Two-electron density-matrix bounds for lithioacetylene (LiCCH) with C1–H at 1.6 Å, (6e, 9o)

The model geometry is linear, with these bond lengths in Å: C1–C2 1.23; Li–C2 1.89; C1–H 1.08. From there C1–H is set to 1.6 Å, the pieces moving rigidly. H is the Coulomb Hamiltonian of 6 electrons in the 9 natural orbitals of a ¹A₁ CASSCF/cc-pVDZ solution, with 5 inner orbitals (5 a₁) kept full. This finite model is defined by its integrals in double precision, and its lower bounds say nothing about the continuum.

Orbitals (C2v labels; main atomic weights; outer means beyond the valence shells):
1 (a₁): σ(C1–C2); C2 2p 45%, C1 2p 26%
2 (b₁), 3 (b₂): π(C1–C2); C1 2p 51%, C2 2p 48%
4 (b₁), 5 (b₂): π*(C1–C2); C2 2p 51%, C1 2p 48%
6 (a₁): σ*(C1–C2, C1–H); C1 2s 42%, C2 2p 22%, H 1s 13%
7 (a₁): partly outer σ
8 (b₁), 9 (b₂): outer π

The determinant Φ with occupations |222000000⟩ lies at −83.6015 hartree. E is H's lowest singlet eigenvalue, in millihartree (mEh) from there, and −E will be called the correlation energy. How closely does each positivity condition bound E, and what does it forbid?

Energy bounds are rounded outwards (lower ones down, upper ones up). The gaps and percentages that follow come from the printed numbers, and are rounded down where marked ≥.

⟨H⟩ is linear in the one- and two-electron density matrices (the moments), so its minimum under conditions that every state obeys is a lower bound, here certified in interval arithmetic. The minimizing moments are called the optimum. With annihilators a, occupations n = a†a and their total N, ⟨B†B⟩ ≥ 0 for any linear combination B of monomials aa (D), a†a† (Q) or a†a (G). For aaa (T1) or a†aa (T2), the three-electron terms cancel in ⟨B†B + BB†⟩ ≥ 0. The moments are spin-invariant, and obey the sum rules ⟨X(N − 6)⟩ = ⟨XS_z⟩ = 0 for X = 1 or a†a. So the 6 electrons form 6 singlet and 9 triplet pairs, and the 12 holes 21 and 45. The 504 distinct moments fill blocks of these sizes.
operators | A₁ | A₂ | B₁ | B₂
D, Q, spin 0 | 18 | 9 | 9 | 9
D, Q, spin 1 | 9 | 9 | 9 | 9
G, spin 0 | 27 | 18 | 18 | 18
G, spin 1 | 27 | 18 | 18 | 18
T1, spin 1/2 | 62 | 54 | 62 | 62
T1, spin 3/2 | 19 | 27 | 19 | 19
T2, spin 1/2 | 189 | 162 | 189 | 189
T2, spin 3/2 | 81 | 81 | 81 | 81

H couples Φ by V = 207 mEh to a function with occupations |211110000⟩ that lies Δ = 1061 above it, so those two alone reach about Δ/2 − √(V² + Δ²/4) = −39. Full CI (678 ¹A₁ functions) gives a state Ψ with the leading weights |222000000⟩ 0.924, |211110000⟩ 0.018, |202200000⟩ 0.014, |220020000⟩ 0.014, |112101000⟩ 0.0050, |121011000⟩ 0.0050 and occupations 1.971, 1.935, 1.935, 0.055, 0.055, 0.019, 0.010, 0.009, 0.009. Ψ proves E ≤ −129.399 and is numerically exact, so a lower bound's gap to that is its own slack. Among cheaper upper bounds, CISD (58 functions) gives −121.0, CISDT (206 functions) gives −122.1 and CISDTQ (461 functions) gives −129.229.

In the ladder, Pauli caps each spin orbital at one electron. An eigenvalue is the least value of a condition's mean square over B with coefficients of norm 1, and the last column has those below −10⁻⁵ of the next two conditions, at each optimum.
conditions | E ≥ | gap | gap over −E | seconds | eigenvalues
D | −1294 | 1164.601 | 900% | 0.07 | Q −1.2, G −2.7
D+Pauli | −1082 | 952.601 | 736% | 0.08 | Q −0.86, G −2.1
DQ | −696 | 566.601 | 438% | 0.08 | G −1.1, T1 −0.25
DG | −144.29 | 14.891 | 12% | 0.1 | Q −0.034, T1 −0.033
DQG | −140.53 | 11.131 | 8.6% | 0.2 | T1 −0.0072, T2 −0.0096
DQG+T1 | −137.12 | 7.721 | 6.0% | 0.5 | T2 −0.0046
DQG+T2 | −130.112 | 0.713 | 0.55% | 3.4 | –
DQG+T1+T2 | −130.112 | 0.713 | 0.55% | 3.3 | –

D alone lets orbital 1 [σ(C1–C2)] hold 2.74 electrons, and Pauli closes 18% of the D gap.

The D+Pauli optimum violates Q, for example on orbitals 1 [σ(C1–C2)] and 2 [π(C1–C2)]. Take B₁ = a†₂↑a†₂↓ and B₂ = a†₁↑a†₁↓.
rounded mean of | Ψ | D+Pauli
B₁†B₁ = (1−n₂↑)(1−n₂↓) = 1 − n₂↑ − n₂↓ + n₂↑n₂↓ | 0.017 | 0.833
B₂†B₂ = (1−n₁↑)(1−n₁↓) = 1 − n₁↑ − n₁↓ + n₁↑n₁↓ | 0.005 | 0.668
B₁†B₂ = a₂↓a₂↑a†₁↑a†₁↓ = a†₁↑a†₁↓a₂↓a₂↑ | 0.004 | −1.524
In the last column the cross term's size exceeds the Cauchy–Schwarz limit √(0.833×0.668) = 0.746. For B = B₁ + B₂, ⟨B†B⟩ = 0.833 + 0.668 − 2×1.524 = −1.547, against 0.030 in Ψ. In all, Q closes 41% of the D+Pauli gap. Imposing this 2×2 block alone gives E ≥ −1051, or 8.0% of the gain from Q. All of Q on these 2 orbitals gives E ≥ −1039, or 11% of that gain.

The DQ optimum violates G, for example on orbitals 2, 3 [π(C1–C2)] and 4, 5 [π*(C1–C2)]. Take B₁ = a†₅↑a₃↑, B₂ = a†₄↓a₂↓ and B₃ = a†₂↑a₄↑.
rounded mean of | Ψ | DQ
B₁†B₁ = n₃↑(1−n₅↑) = n₃↑ − n₃↑n₅↑ | 0.966 | 0.856
B₂†B₂ = n₂↓(1−n₄↓) = n₂↓ − n₂↓n₄↓ | 0.966 | 0.856
B₃†B₃ = (1−n₂↑)n₄↑ = n₄↑ − n₂↑n₄↑ | 0.026 | 0.121
B₁†B₂ = a†₃↑a₅↑a†₄↓a₂↓ = −a†₃↑a†₄↓a₅↑a₂↓ | −0.013 | 0.000
B₁†B₃ = a†₃↑a₅↑a†₂↑a₄↑ = a†₂↑a†₃↑a₅↑a₄↑ | 0.049 | 0.345
B₂†B₃ = a†₂↓a₄↓a†₂↑a₄↑ = a†₂↑a†₂↓a₄↓a₄↑ | −0.119 | −0.339
For B = B₁ − B₂ − 2B₃, the last column gives ⟨B†B⟩ = 0.856 + 0.856 + 4×0.121 − 2×0.000 − 4×0.345 − 4×0.339 = −0.540, against 1.390 in Ψ. In all, G closes 98% of the DQ gap. Imposing this 3×3 block alone gives E ≥ −668, or 5.0% of the gain from G. All of G on these 4 orbitals gives E ≥ −512, or 33% of that gain.

The DG optimum violates Q, for example on orbitals 2, 3 [π(C1–C2)] and 4 [π*(C1–C2)]. Take B₁ = a†₄↑a†₄↓, B₂ = a†₃↑a†₃↓ and B₃ = a†₂↑a†₂↓.
rounded mean of | Ψ | DG
B₁†B₁ = (1−n₄↑)(1−n₄↓) = 1 − n₄↑ − n₄↓ + n₄↑n₄↓ | 0.960 | 0.960
B₂†B₂ = (1−n₃↑)(1−n₃↓) = 1 − n₃↑ − n₃↓ + n₃↑n₃↓ | 0.017 | 0.019
B₃†B₃ = (1−n₂↑)(1−n₂↓) = 1 − n₂↑ − n₂↓ + n₂↑n₂↓ | 0.017 | 0.019
B₁†B₂ = a₄↓a₄↑a†₃↑a†₃↓ = a†₃↑a†₃↓a₄↓a₄↑ | −0.014 | −0.038
B₁†B₃ = a₄↓a₄↑a†₂↑a†₂↓ = a†₂↑a†₂↓a₄↓a₄↑ | −0.119 | −0.134
B₂†B₃ = a₃↓a₃↑a†₂↑a†₂↓ = a†₂↑a†₂↓a₃↓a₃↑ | 0.004 | −0.007
For B = B₁ + 3B₂ + 5B₃, the last column gives ⟨B†B⟩ = 0.960 + 9×0.019 + 25×0.019 − 6×0.038 − 10×0.134 − 30×0.007 = −0.172, against 0.384 in Ψ. In all, Q closes 25% of the DG gap. Imposing this 3×3 block alone gives E ≥ −144.11, or 4.8% of the gain from Q. All of Q on these 3 orbitals gives E ≥ −144.11, or 4.8% of that gain.

The DQG optimum violates T1, for example on orbitals 2, 3 [π(C1–C2)] and 4, 5 [π*(C1–C2)]. Take B₁ = a₅↓a₃↑a₂↑ and B₂ = a₄↑a₂↓a₂↑ (braces are anticommutators).
rounded mean of | Ψ | DQG
{B₁†, B₁} = n₂↑n₃↑n₅↓ + (1−n₂↑)(1−n₃↑)(1−n₅↓) = 1 − n₂↑ − n₃↑ − n₅↓ + n₂↑n₃↑ + n₂↑n₅↓ + n₃↑n₅↓ | 0.0081 | 0.0094
{B₂†, B₂} = n₂↑n₂↓n₄↑ + (1−n₂↑)(1−n₂↓)(1−n₄↑) | 0.0024 | 0.0024
{B₁†, B₂} = [n₂↑ + (1−n₂↑)]a†₃↑a†₅↓a₄↑a₂↓ = a†₃↑a†₅↓a₄↑a₂↓ | −0.0014 | −0.0062
In the last column the cross term's size exceeds the Cauchy–Schwarz limit √(0.0094×0.0024) = 0.0047. For B = B₁ + 2B₂, ⟨B†B + BB†⟩ = 0.0094 + 4×0.0024 − 4×0.0062 = −0.0058, against 0.0121 in Ψ. In all, T1 closes 31% of the DQG gap. Imposing this 2×2 block alone gains next to nothing. All of T1 on these 4 orbitals gives E ≥ −140.42, or 3.2% of the gain from T1.

The DQG optimum violates T2, for example on orbitals 2, 3 [π(C1–C2)] and 4, 5 [π*(C1–C2)]. Take B₁ = a†₃↓a₃↑a₂↑ and B₂ = a†₄↓a₅↑a₃↑.
rounded mean of | Ψ | DQG
{B₁†, B₁} = n₂↑n₃↑(1−n₃↓) + (1−n₂↑)(1−n₃↑)n₃↓ = n₃↓ + n₂↑n₃↑ − n₂↑n₃↓ − n₃↑n₃↓ | 0.0104 | 0.0098
{B₂†, B₂} = n₃↑(1−n₄↓)n₅↑ + (1−n₃↑)n₄↓(1−n₅↑) | 0.0011 | 0.0008
{B₁†, B₂} = −[n₃↑ + (1−n₃↑)]a†₂↑a†₄↓a₅↑a₃↓ = −a†₂↑a†₄↓a₅↑a₃↓ | 0.0014 | 0.0062
In the last column the cross term's size exceeds the Cauchy–Schwarz limit √(0.0098×0.0008) = 0.0028. For B = B₁ − 2B₂, ⟨B†B + BB†⟩ = 0.0098 + 4×0.0008 − 4×0.0062 = −0.0118, against 0.0092 in Ψ. In all, T2 closes 94% of the DQG gap. Imposing this 2×2 block alone gives E ≥ −140.50, or 0.3% of the gain from T2. All of T2 on these 4 orbitals gives E ≥ −140.27, or 2.5% of that gain.

The DQG+T1 optimum violates T2, for example on orbitals 1 [σ(C1–C2)], 2 [π(C1–C2)] and 4, 5 [π*(C1–C2)]. Take B₁ = a†₅↓a₅↑a₂↑, B₂ = a†₁↓a₂↑a₁↑ and B₃ = a†₄↓a₄↑a₂↑.
rounded mean of | Ψ | DQG+T1
{B₁†, B₁} = n₂↑n₅↑(1−n₅↓) + (1−n₂↑)(1−n₅↑)n₅↓ = n₅↓ + n₂↑n₅↑ − n₂↑n₅↓ − n₅↑n₅↓ | 0.0148 | 0.0164
{B₂†, B₂} = n₁↑(1−n₁↓)n₂↑ + (1−n₁↑)n₁↓(1−n₂↑) | 0.0075 | 0.0044
{B₃†, B₃} = n₂↑n₄↑(1−n₄↓) + (1−n₂↑)(1−n₄↑)n₄↓ | 0.0026 | 0.0027
{B₁†, B₂} = −[n₂↑ + (1−n₂↑)]a†₁↓a†₅↑a₅↓a₁↑ = −a†₁↓a†₅↑a₅↓a₁↑ | −0.0009 | −0.0021
{B₁†, B₃} = [n₂↑ + (1−n₂↑)]a†₄↓a†₅↑a₅↓a₄↑ = a†₄↓a†₅↑a₅↓a₄↑ | −0.0042 | −0.0071
{B₂†, B₃} = −[n₂↑ + (1−n₂↑)]a†₁↑a†₄↓a₄↑a₁↓ = −a†₁↑a†₄↓a₄↑a₁↓ | −0.0009 | −0.0021
For B = B₁ + B₂ + 2B₃, the last column gives ⟨B†B + BB†⟩ = 0.0164 + 0.0044 + 4×0.0027 − 2×0.0021 − 4×0.0071 − 4×0.0021 = −0.0094, against 0.0105 in Ψ. In all, T2 closes 91% of the DQG+T1 gap. Imposing this 3×3 block alone gives E ≥ −136.99, or 1.9% of the gain from T2. All of T2 on these 4 orbitals gives E ≥ −136.99, or 1.9% of that gain.

The optima's moments, here and above, are uncertified. In this selection, n with no arrow counts both spins, and S is an orbital's spin.
rounded mean of | Ψ | DQG+T1+T2 | DQG+T1 | DQG | DQ
n₁ | 1.971 | 1.970 | 1.968 | 1.966 | 1.757
n₂, n₃ | 1.935 | 1.934 | 1.928 | 1.926 | 1.711
n₄, n₅ | 0.055 | 0.057 | 0.061 | 0.061 | 0.241
n₆ | 0.019 | 0.019 | 0.020 | 0.023 | 0.165
n₇ | 0.010 | 0.010 | 0.012 | 0.013 | 0.076
n₈, n₉ | 0.009 | 0.009 | 0.011 | 0.012 | 0.048
a†₄↑a†₄↓a₂↓a₂↑ | −0.119 | −0.120 | −0.124 | −0.124 | −0.339
a†₆↑a†₆↓a₁↓a₁↑ | −0.048 | −0.048 | −0.049 | −0.048 | −0.276
a†₇↑a†₇↓a₁↓a₁↑ | −0.039 | −0.039 | −0.046 | −0.053 | −0.200
S₂·S₄ | −0.014 | −0.014 | −0.014 | −0.013 | 0.000
S₂·S₃ | −0.007 | −0.007 | −0.010 | −0.007 | 0.003

So −130.112 ≤ E ≤ −129.399. CISD provably holds at least 121.0/140.53 ≥ 86.1% of the correlation energy by DQG, and 121.0/130.112 ≥ 92.9% by DQG+T1+T2.